Two-electron density-matrix bounds for quartet HfCl, (11e, 10o)

The bond length is set to 2.34 Å. H is the Coulomb Hamiltonian of 11 electrons in the 10 natural orbitals of a ⁴A₂ CASSCF/def2-SVP (core potential on Hf) solution, with 9 inner orbitals (5 a₁, 2 b₁, 2 b₂) kept full. This finite model is defined by its integrals in double precision, and its lower bounds say nothing about the continuum.

Orbitals (C2v labels; main atomic weights; outer means beyond the valence shells):
1 (a₁): σ on Cl; Cl 3s 86%
2 (b₁), 3 (b₂): Cl 3pπ
4 (a₁): σ on Cl; Cl 3p 84%, Cl 3s 9%
5 (a₁), 6 (a₂): Hf 5dδ
7 (a₁): σ on Hf; Hf 6s 84%, Hf 5d 12%
8 (a₁): outer Cl dσ
9 (b₁), 10 (b₂): outer Cl dπ

The determinant Φ with occupations |2222111000⟩ and unpaired spins up lies at −506.7956 hartree. E is H's lowest quartet eigenvalue, in millihartree (mEh) from there, and −E will be called the correlation energy. How closely does each positivity condition bound E, and what does it forbid?

Energy bounds are rounded outwards (lower ones down, upper ones up). The gaps and percentages that follow come from the printed numbers, and are rounded down where marked ≥.

⟨H⟩ is linear in the one- and two-electron density matrices (the moments), so its minimum under conditions that every state obeys is a lower bound, here certified in interval arithmetic. The minimizing moments are called the optimum. With annihilators a, occupations n = a†a and their total N, ⟨B†B⟩ ≥ 0 for any linear combination B of monomials aa (D), a†a† (Q) or a†a (G). For aaa (T1) or a†aa (T2), the three-electron terms cancel in ⟨B†B + BB†⟩ ≥ 0. T2′ is ⟨B†B + CC†⟩ ≥ 0, where C is of type a†aa and B adds single annihilators to it. The moments are averaged over the quartet (Ψ's below, too), and obey the sum rules ⟨S²⟩ = 15/4 and ⟨X(N − 11)⟩ = 0 for X = 1 or a†a. So the 11 electrons form 16 singlet and 39 triplet pairs, and the 9 holes 21/2 and 51/2. The 755 distinct moments fill blocks of these sizes.
operators | A₁ | A₂ | B₁ | B₂
D, Q, spin 0 | 22 | 9 | 12 | 12
D, Q, spin 1 | 12 | 9 | 12 | 12
G, spin 0 | 34 | 18 | 24 | 24
G, spin 1 | 34 | 18 | 24 | 24
T1, spin 1/2 | 93 | 73 | 82 | 82
T1, spin 3/2 | 24 | 32 | 32 | 32
T2, spin 1/2 | 284 | 220 | 248 | 248
T2, spin 3/2 | 117 | 105 | 114 | 114

H couples Φ by V = 149 mEh to a function with occupations |2121111110⟩ that lies Δ = 1890 above it, so those two alone reach about Δ/2 − √(V² + Δ²/4) = −12. Full CI (5,008 ⁴A₂ functions) gives a state Ψ with the leading weights |2222111000⟩ 0.977, |2121111110⟩ 0.0044, |2211111101⟩ 0.0044, |2220111200⟩ 0.0029, |2112111011⟩ 0.0026, |2220111020⟩ 0.0018 and occupations 1.999, 1.989, 1.989, 1.978, 1.000, 1.000, 1.000, 0.017, 0.015, 0.015. Ψ proves E ≤ −49.9372 and is numerically exact, so a lower bound's gap to that is its own slack. Among cheaper upper bounds, CISD (250 functions) gives −48.74, CISDT (1,268 functions) gives −49.03 and CISDTQ (3,113 functions) gives −49.9271, with excitations counted by orbital occupations.

In the ladder, Pauli caps each spin orbital at one electron. An eigenvalue is the least value of a condition's mean square over B with coefficients of norm 1, and the last column has those below −10⁻⁵ of the next two conditions, at each optimum.
conditions | E ≥ | gap | gap over −E | seconds | eigenvalues
D | −6562 | 6512.0628 | 13041% | 0.2 | Q −4.0, G −21
D+Pauli | −4375 | 4325.0628 | 8661% | 0.2 | Q −1.0, G −8.5
DQ | −876 | 826.0628 | 1654% | 0.3 | G −1.5, T1 −0.50
DG | −69.28 | 19.3428 | 39% | 0.3 | Q −0.082, T1 −0.078
DQG | −58.26 | 8.3228 | 17% | 0.4 | T1 −0.0063, T2 −0.0071
DQG+T1 | −53.04 | 3.1028 | 6.2% | 1.1 | T2 −0.0058, T2′ −0.0066
DQG+T2 | −50.663 | 0.7258 | 1.5% | 7.7 | T1 −0.00011, T2′ −0.00034
DQG+T1+T2 | −50.658 | 0.7208 | 1.4% | 8.4 | T2′ −0.00034
DQG+T1+T2′ | −50.0461 | 0.1089 | 0.22% | 9.3 | –

D alone lets orbital 1 [σ on Cl] hold 5.37 electrons, and Pauli closes 34% of the D gap.

The D+Pauli optimum violates Q, for example on orbitals 2 [Cl 3pπ] and 4 [σ on Cl]. For B = a†₂↑a†₄↓, B†B = (1−n₂↑)(1−n₄↓) = 1 − n₂↑ − n₄↓ + n₂↑n₄↓ has the mean 0.001 in Ψ, but −0.797 in that optimum. In all, Q closes 81% of the D+Pauli gap. Imposing this inequality alone gives E ≥ −4328, or 1.3% of the gain from Q. All of Q on these 2 orbitals gives E ≥ −4254, or 3.5% of that gain.

The DQ optimum violates G, for example on orbitals 3 [Cl 3pπ], 7 [σ on Hf] and 10 [outer Cl dπ]. Take B₁ = a†₁₀↑a₇↓ and B₂ = a†₃↑a₇↓.
rounded mean of | Ψ | DQ
B₁†B₁ = n₇↓(1−n₁₀↑) = n₇↓ − n₇↓n₁₀↑ | 0.496 | 0.287
B₂†B₂ = (1−n₃↑)n₇↓ = n₇↓ − n₃↑n₇↓ | 0.003 | −0.030
B₁†B₂ = −n₇↓a†₃↑a₁₀↑ | 0.001 | −0.278
The last column's −0.030 for B₂ is already impossible, and the cross term makes it worse. For B = B₁ + B₂, ⟨B†B⟩ = 0.287 − 0.030 − 2×0.278 = −0.299, against 0.501 in Ψ. In all, G closes 99% of the DQ gap. Imposing this 2×2 block alone gains next to nothing. All of G on these 3 orbitals gives E ≥ −872, or 0.5% of the gain from G.

The DG optimum violates Q, for example on orbital 7 [σ on Hf]. For B = a†₇↑a†₇↓, B†B = (1−n₇↑)(1−n₇↓) = 1 − n₇↑ − n₇↓ + n₇↑n₇↓ has the rounded mean 0.000 in Ψ, but −0.035 in that optimum. In all, Q closes 57% of the DG gap. Imposing this inequality alone gives E ≥ −68.53, or 6.8% of the gain from Q.

The DQG optimum violates T1, for example on orbitals 4 [σ on Cl], 7 [σ on Hf] and 8 [outer Cl dσ]. For B = a₈↑a₇↓a₄↑ (braces are anticommutators), {B†, B} = n₄↑n₇↓n₈↑ + (1−n₄↑)(1−n₇↓)(1−n₈↑) = 1 − n₄↑ − n₇↓ − n₈↑ + n₄↑n₇↓ + n₄↑n₈↑ + n₇↓n₈↑ has the mean 0.002 in Ψ, but −0.003 in that optimum. In all, T1 closes 63% of the DQG gap. Imposing this inequality alone gives E ≥ −58.22, or 0.8% of the gain from T1. All of T1 on these 3 orbitals gives E ≥ −58.19, or 1.3% of that gain.

The DQG optimum violates T2, for example on orbitals 4 [σ on Cl], 7 [σ on Hf] and 8 [outer Cl dσ]. Take B₁ = a†₈↓a₈↑a₇↓ and B₂ = a†₄↓a₇↓a₄↑.
rounded mean of | Ψ | DQG
{B₁†, B₁} = n₇↓n₈↑(1−n₈↓) + (1−n₇↓)(1−n₈↑)n₈↓ = n₈↓ + n₇↓n₈↑ − n₇↓n₈↓ − n₈↑n₈↓ | 0.0045 | 0.0026
{B₂†, B₂} = n₄↑(1−n₄↓)n₇↓ + (1−n₄↑)n₄↓(1−n₇↓) | 0.0045 | 0.0010
{B₁†, B₂} = −[n₇↓ + (1−n₇↓)]a†₄↓a†₈↑a₈↓a₄↑ = −a†₄↓a†₈↑a₈↓a₄↑ | 0.0042 | 0.0046
In the last column the cross term's size exceeds the Cauchy–Schwarz limit √(0.0026×0.0010) = 0.0016. For B = B₁ − B₂, ⟨B†B + BB†⟩ = 0.0026 + 0.0010 − 2×0.0046 = −0.0056, against 0.0006 in Ψ. In all, T2 closes 91% of the DQG gap. Imposing this 2×2 block alone gives E ≥ −58.19, or 0.9% of the gain from T2. All of T2 on these 3 orbitals gives E ≥ −58.11, or 2.0% of that gain.

The DQG+T1 optimum violates T2, for example on orbitals 2 [Cl 3pπ] and 9 [outer Cl dπ]. For B = a†₉↓a₉↑a₂↑, {B†, B} = n₂↑n₉↑(1−n₉↓) + (1−n₂↑)(1−n₉↑)n₉↓ = n₉↓ + n₂↑n₉↑ − n₂↑n₉↓ − n₉↑n₉↓ has the mean 0.0003 in Ψ, but −0.0004 in that optimum. In all, T2 closes 77% of the DQG+T1 gap. Imposing this inequality alone gives E ≥ −53.00, or 1.7% of the gain from T2. All of T2 on these 2 orbitals gives E ≥ −53.00, or 1.7% of that gain.

T2′ closes 85% of the DQG+T1+T2 gap. Its eigenvalue −0.00034 at that optimum belongs to B = 0.95 a₁₀↑ + …

The optima's moments, here and above, are uncertified. In this selection, n with no arrow counts both spins, and S is an orbital's spin.
rounded mean of | Ψ | DQG+T1+T2′ | DQG+T1 | DQG | DQ
n₁ | 1.999 | 1.999 | 1.998 | 1.997 | 1.924
n₂, n₃ | 1.989 | 1.989 | 1.987 | 1.982 | 1.732
n₄ | 1.978 | 1.978 | 1.976 | 1.977 | 1.761
n₅, n₆ | 1.000 | 1.000 | 0.998 | 0.990 | 1.000
n₇ | 1.000 | 1.001 | 1.008 | 1.028 | 1.047
n₈ | 0.017 | 0.017 | 0.018 | 0.020 | 0.268
n₉, n₁₀ | 0.015 | 0.015 | 0.015 | 0.017 | 0.268
a†₈↑a†₈↓a₄↓a₄↑ | −0.054 | −0.054 | −0.056 | −0.046 | −0.213
a†₉↑a†₉↓a₄↓a₄↑ | −0.042 | −0.042 | −0.047 | −0.051 | −0.132
a†₉↑a†₉↓a₂↓a₂↑ | −0.041 | −0.041 | −0.043 | −0.049 | −0.143
S₅·S₆ | 0.250 | 0.250 | 0.248 | 0.245 | 0.000
S₅·S₇ | 0.250 | 0.250 | 0.248 | 0.242 | 0.000

So −50.0461 ≤ E ≤ −49.9372. CISD provably holds at least 48.74/58.26 ≥ 83.6% of the correlation energy by DQG, and 48.74/50.0461 ≥ 97.3% by DQG+T1+T2′.